31 particles with the Coulomb repulsion 1/r in a periodic 3D cell

31 identical classical particles lie in a periodic cell of volume 31, which is a right prism over a 60° rhombus, with c/a = √(8/3). They and their images interact by v(r) = 1/r, in a uniform neutralizing background. Enclose e₀, the least value of the energy per particle e.

Bounds are rounded outwards (lower ones down, upper ones up). Gaps come from the printed bounds.

The edges are 2.799, 2.799, 4.57, and the wave exp(2πik·x) with indices (n₁ n₂ n₃) has k² = q/187.979, where q = 32n₁² + 32n₂² + 9n₃² − 32n₁n₂. Take Ewald's split v = s + w with s = erfc(√π r)/r, and let a hat denote the Fourier transform. Then e = b + ½ Σ s(r) + ½ Σ m ŵ(k). The first sum is over a particle's partners and images, averaged over particles, and the second over k ≠ 0, with m = |Σ exp(2πik·x)|²/961. The constant is b = [−ŝ(0) − w(0)]/2 = −1.5. Both sums are nonnegative, and a particle's own images give 2.46×10⁻¹², so e₀ ≥ −1.5000.

A Bravais lattice fits if its reciprocal basis has integer indices with determinant ±31. The best found are:
basis | q | first three r (partners) | ½ Σ s | ½ Σ m ŵ | e, at most
(2 −1 1) (1 3 1) (1 −1 −4) | 233, 233, 240 | 1.044 (2), 1.104 (2), 1.112 (2) | 0.02732 | 0.03003 | −1.4426
(1 −1 −3) (3 2 0) (1 0 5) | 177, 224, 257 | 1.028 (2), 1.036 (2), 1.119 (2) | 0.03030 | 0.03474 | −1.4349
(1 0 4) (2 −1 −1) (1 3 0) | 176, 233, 224 | 1.052 (2), 1.053 (2), 1.059 (2) | 0.0318 | 0.0366 | −1.4316
(1 2 −3) (2 −1 1) (2 2 3) | 177, 233, 209 | 1.004 (2), 1.02 (2), 1.131 (2) | 0.0323 | 0.0368 | −1.4309
None of 304 numerical descents beats the first.

Following Delsarte and Yudin, move a function g(x) = Σ g_k cos(2πk·x)/31 from the first sum to the second. Both stay nonnegative if g lies below s summed over images and g_k ≥ −ŵ(k), and the bound rises by [g₀ − g(0)]/2. Linear programs find g, and Taylor bounds on boxes prove the inequality. Gaps are relative to the 0.0574 between b and the upper bound. Unused waves have g_k = 0, so their ½ Σ m ŵ is dropped, which is listed for the best trial on the same scale. The relaxed (dual) optimum can give an unused wave an impossible m ≤ −0.002, and the first with k² < 5.5 is named.
q up to | waves | lower bound | gap | dropped | violated | seconds
68 | 34 | −1.4915 | 85% | 52% | m(0 0 3) = −0.65 | 0.2
137 | 96 | −1.4790 | 63% | 52% | m(0 0 4) = −0.55 | 0.4
225 | 160 | −1.4759 | 58% | 37% | m(0 0 6) = −0.33 | 0.6
452 | 524 | −1.4473 | 8.2% | under 0.1% | m(4 2 3) = −0.0064 | 1.3
689 | 940 | −1.4469 | 7.5% | under 0.1% | m(5 5 1) = −0.013 | 5.1
905 | 1388 | −1.4468 | 7.3% | under 0.1% | m(1 1 10) = −0.13 | 16
So −1.4468 ≤ e₀ ≤ −1.4426.

Some waves of the best certificate, with m averaged over those related by symmetry (uncertified; 0 means zero within the solvers' tolerance):
indices | number | q | k | ŵ | ŵ + g_k | m, relaxed | m, trial
(0 0 1) | 2 | 9 | 0.219 | 5.72 | 5.75 | 0 | 0
(1 1 0) | 6 | 32 | 0.413 | 1.10 | 1.10 | 0 | 0
(0 0 2) | 2 | 36 | 0.438 | 0.911 | 0.913 | 0 | 0
(2 2 0) | 6 | 128 | 0.825 | 0.0550 | 0.0382 | 0 | 0
(2 1 2) | 12 | 132 | 0.838 | 0.0499 | 0.0328 | 0 | 0
(2 2 1) | 12 | 137 | 0.854 | 0.0442 | 0.0280 | 0 | 0
(0 0 4) | 2 | 144 | 0.875 | 0.0374 | 0.0208 | 0 | 0
(2 2 2) | 12 | 164 | 0.934 | 0.0235 | 0.00983 | 0 | 0
(1 1 4) | 12 | 176 | 0.968 | 0.0179 | 0.0054 | 0 | 0
(2 1 3) | 12 | 177 | 0.970 | 0.0176 | 0.0047 | 0 | 0
(2 2 3) | 12 | 209 | 1.054 | 0.00871 | 0 | 0.047 | 0.17
(3 2 0) | 12 | 224 | 1.092 | 0.00632 | 0 | 0.10 | 0
(0 0 5) | 2 | 225 | 1.094 | 0.00619 | 0 | 0.036 | 0
(3 2 1) | 24 | 233 | 1.113 | 0.00523 | 0 | 0.097 | 0.17
(2 1 4) | 12 | 240 | 1.130 | 0.00452 | 0 | 0.24 | 0.17
(1 1 5) | 12 | 257 | 1.169 | 0.00317 | 0 | 0.12 | 0.17
(3 2 2) | 24 | 260 | 1.176 | 0.00298 | 0 | 0.12 | 0.083
(2 2 4) | 12 | 272 | 1.203 | 0.00233 | 0 | 0.13 | 0
(3 3 0) | 6 | 288 | 1.238 | 0.00169 | 0 | 0.074 | 0
(3 3 1) | 12 | 297 | 1.257 | 0.00141 | 0.00049 | 0 | 0
(3 3 4) | 12 | 432 | 1.516 | 0.000101 | 0.00075 | 0 | 0.17
Over all waves, and from unrounded values, the trial's ½ Σ (ŵ + g_k) m is 28% of the gap, with 18% from (3 3 4), and its pairs' s − g is the rest.

The infinite bcc crystal has e = −1.4442. That lies within the enclosure, so no frustration is proved.